A rotating quantum dot: 4 spin-polarized electrons with angular momentum 12 at coupling 1

In the 2D continuum and in oscillator units, 4 spin-polarized electrons have H = Σ (pᵢ² + rᵢ²)/2 + Σ 1/rᵢⱼ, with six pairs. Bound the lowest energy E with total angular momentum 12.

Final and intermediate bounds are rounded outwards (lower ones down, upper ones up), with their coefficients rounded in the safe direction. Gaps come from the printed bounds.

1. No repulsion. Angular momentum 12 takes at least 12 quanta, so E ≥ 12 + 4 = 16.

2. A tangent. 1/r is convex in r², so 1/r ≥ 3/(2d) − r²/(2d³) for any d > 0, which leaves a solvable oscillator. The sum of rᵢⱼ² is the particle number times the sum of squared distances from the centre of mass, so only the relative modes soften, to a frequency Ω. Here Ω² = 1 − 4/d³ and the constant is 9/d. The 12 quanta cost 1 each in the centre of mass and Ω < 1 otherwise, so with zero-point motion the oscillators give at least 1 + 15Ω. At and near the optimized d:
d = 2.9: Ω = √(1 − 4/2.9³) ≥ 0.9143 and E ≥ 1 + 15·0.9143 + 9/2.9 ≥ 17.817
d = 3.3: Ω = √(1 − 4/3.3³) ≥ 0.9427 and E ≥ 1 + 15·0.9427 + 9/3.3 ≥ 17.867
d = 4.1: Ω = √(1 − 4/4.1³) ≥ 0.9705 and E ≥ 1 + 15·0.9705 + 9/4.1 ≥ 17.752

3. The hyperradius. With ρ² = Σ rᵢⱼ²/4, convexity bounds the repulsion by g/ρ, where g = 6^(3/2)/√4 ≥ 7.3484. States with exactly 12 quanta have densities ρʲexp(−ρ²) with j ≤ 29, so ⟨ρ⟩ ≤ Γ(31/2)/Γ(15) ≤ 3.8409, and the others lie at least 2 higher. By Bazley's projection, E ≥ 16 + min(7.3484/3.8409, 2) ≥ 17.913.

4. A determinant. Fill the unit oscillator's orbitals, labelled by right and left circular quanta: (0,0) (3,0) (4,0) (5,0) for all spins parallel. The pair distribution follows from the form factors ⟨a|e^(ik·r)|b⟩, quoted without e^(−x/2), where x = k²/2. Each mode contributes the Laguerre polynomial Lₙ(y) on the diagonal, and the squared modulus (m!/n!)y^(n−m)[Lₘ^(n−m)(y)]² between m < n quanta, with y = x/2. The squared form factors between different orbitals are x³/48 for (0,0)(3,0); x⁴/384 for (0,0)(4,0); x⁵/3840 for (0,0)(5,0); 2x − 3x² + 13x³/8 − 19x⁴/48 + 3x⁵/64 − x⁶/384 + x⁷/18432 for (3,0)(4,0); 5x²/4 − 5x³/4 + 15x⁴/32 − x⁵/12 + 23x⁶/3072 − x⁷/3072 + x⁸/184320 for (3,0)(5,0); 5x/2 − 5x² + 15x³/4 − 65x⁴/48 + 101x⁵/384 − 11x⁶/384 + x⁷/576 − x⁸/18432 + x⁹/1474560 for (4,0)(5,0).
The diagonal form factors sum to 4 − 6x + 19x²/8 − 5x³/16 + x⁴/64 − x⁵/3840, whose square is 16 − 48x + 55x² − 31x³ + 609x⁴/64 − 1607x⁵/960 + 0.175x⁶ − 169x⁷/15360 + 5x⁸/12288 − x⁹/122880 + x¹⁰/14745600.
Exchange removes the sum of all squared moduli, 4 − 3x + 15x²/4 − 65x³/24 + 113x⁴/96 − 109x⁵/384 + 21x⁶/512 − 11x⁷/3072 + 23x⁸/122880 − x⁹/184320 + x¹⁰/14745600.
Halving the rest, Σ⟨e^(ik·rᵢⱼ)⟩ = (6 − 45x/2 + 205x²/8 − 679x³/48 + 1601x⁴/384 − 2669x⁵/3840 + 343x⁶/5120 − 19x⁷/5120 + 9x⁸/81920 − x⁹/737280)e^(−x). By Fourier transformation, xʲe^(−x) adds to ⟨rˢ⟩ the Gaussian's value times (−s/2)(1 − s/2)…(j − 1 − s/2).
In Σ⟨1/rᵢⱼ⟩ the powers of x count as 1, 1/2, 3/4, 15/8, … times √(π/2), which gives (6 − 45/4 + 615/32 − 3395/128 + 56035/2048 − 168147/8192 + 713097/65536 − 513513/131072 + 3648645/4194304 − 765765/8388608)·√(π/2) ≤ 2.5345.
Its centre of mass isn't in the ground state, so the determinant is kept whole, with the oscillator energy 16, half of it kinetic.

5. The upper bound. Stretching that state by t gives ⟨H⟩ ≤ 8/t² + 8t² + 2.5345/t. At t = 1.04, E ≤ 18.487.

Result: 17.913 ≤ E ≤ 18.487. Relative to the trial energy's rise above step 1, 2.487, the gaps are 24.9% (tangent) and 23.1% (hyperradius).

The single tangent and the same determinant at other couplings, with gaps relative to the upper bound's rise above 16:
Coupling 0.2: 16.3782 ≤ 1 + 15·√(1 − 0.8/3.2³) + 1.8/3.2 ≤ E ≤ 8(1.008² + 1/1.008²) + 0.5069/1.008 ≤ 16.5050, a gap of 25.1%
Coupling 0.6: 17.1277 ≤ 1 + 15·√(1 − 2.4/3.2³) + 5.4/3.2 ≤ E ≤ 8(1.023² + 1/1.023²) + 1.5207/1.023 ≤ 17.5031, a gap of 25.0%
Coupling 1.5: 18.7815 ≤ 1 + 15·√(1 − 6/3.3³) + 13.5/3.3 ≤ E ≤ 8(1.06² + 1/1.06²) + 3.80175/1.06 ≤ 19.6954, a gap of 24.7%
Coupling 2.5: 20.569 ≤ 1 + 15·√(1 − 10/3.4³) + 22.5/3.4 ≤ E ≤ 8(1.1² + 1/1.1²) + 6.33625/1.1 ≤ 22.052, a gap of 24.5%
Coupling 5: 24.837 ≤ 1 + 15·√(1 − 20/3.6³) + 45/3.6 ≤ E ≤ 8(1.18² + 1/1.18²) + 12.6725/1.18 ≤ 27.625, a gap of 24.0%